Counting the vibrational levels of ³¹P–²⁰Ne

Let ρ = r/(4.2 Å) > 0 be the scaled separation in ³¹P–²⁰Ne, and u = 1/ρ. Without rotation, in cm⁻¹,

H = −B d²/dρ² + V, B = 0.07865, V = −7.3u⁶ − 77.9u⁸ + 60.4u¹⁰.

B belongs to the reduced mass 12.15 daltons. V was fitted to counterpoise-corrected CCSD(T) energies in a diffuse triple-zeta basis from 3.5 to 7.9 Å (rms error 2% of the depth), so its coefficients are not the true long-range constants. The rounded numbers define H, whose continuum starts at 0.

Bound the number N of negative eigenvalues, and the scattering length of this model. All claims are about this model, not about experiment.

Bounds on the scattering length, and figures marked "at least" or "at most", are rounded outwards (lower ones down, upper ones up).

The substitution ψ(ρ) = ρφ(u) turns ⟨H⟩/B into ∫(φ′² + qφ²)du, where bound states have φ(0) = 0, and

q = V/(Bu⁴) ≈ −92.82u² − 990.5u⁴ + 768u⁶.

The long tail is now a finite well, since q ≥ 0 beyond u ≈ 1.17366. Bargmann's bound is the integral of u|q| over that well, about 44.03 + 431.46 − 345.61 = 129.88, so N ≤ 129.

The curve Au¹⁰ − Cu⁶ is solvable at zero energy, by u·exp(−√(A/B)u⁴/4) times Laguerre polynomials, and gains a level each time C/√(AB) passes 5, 13, 21, …. It lies under V for A = 22 and C = 46.81, as 39.51 − 77.9u² + 38.4u⁴ ≥ 0. Then C/√(AB) = 35.59, so N ≤ 4.

By Sturm's oscillation theorem, N is the number of nodes of the solution of φ″ = qφ that decays into the repulsive wall; it need not vanish at u = 0. Enclose q between staircases and integrate from a point beyond which q ≥ 0. The higher staircase, started with φ = 0, raises H and can only lose nodes. The lower one, started with φ′ = 0, can only gain them. On 5 steps of 0.24, with the phase 0.24√(−q) of each step in units of π:

u | q at most | phase | nodes so far | q at least | phase | nodes so far
1.2 to 0.96 | 106 | – | 0 | −326 | 1.38 | 1
0.96 to 0.72 | −207 | 1.10 | 1 | −326 | 1.38 | 3
0.72 to 0.48 | −64 | 0.61 | 1 | −208 | 1.10 | 4
0.48 to 0.24 | −8 | 0.22 | 2 | −65 | 0.62 | 4
0.24 to 0 | 0 | – | 2 | −9 | 0.23 | 5

These staircases give 2 ≤ N ≤ 5. Once the two counts agree, no level crosses zero between the staircases, and the scattering length −4.2φ′(0)/φ(0) Å lies between theirs. Starting from u = 1.5:

steps | N | scattering length (Å) | time
16 | 3 to 4 | no bound | 20 ms
64 | 3 to 4 | no bound | 80 ms
256 | 3 to 4 | no bound | 10 ms
1024 | 4 | [95, 349] | 50 ms
4096 | 4 | [129, 171] | 300 ms
16384 | 4 | [141, 153] | 1.0 s
65536 | 4 | [145.5, 148.1] | 3.6 s

So ³¹P–²⁰Ne has exactly 4 vibrational levels in this model. Bargmann's integral is 32.5 times that, and the solvable curve is sharp. The semiclassical count, the integer part of ∫√(−q)du/π + 3/8 = 4.003, is right. Gribakin and Flambaum's estimate of the length is 6.23122(1 − tan 3.5025505π) = 784 Å, which is too high by at least 630 Å. Some other isotopes, with 65536 steps:

pair | B | semiclassical | N | scattering length (Å)
³¹P–²¹Ne | 0.07639 | 4.06 | 4 | [36.18, 36.29]
³¹P–²²Ne | 0.07431 | 4.11 | 4 | [23.577, 23.615]

Gaps and ratios use the printed bounds unless stated. Intermediate decimals and uncertified values are each rounded from full precision.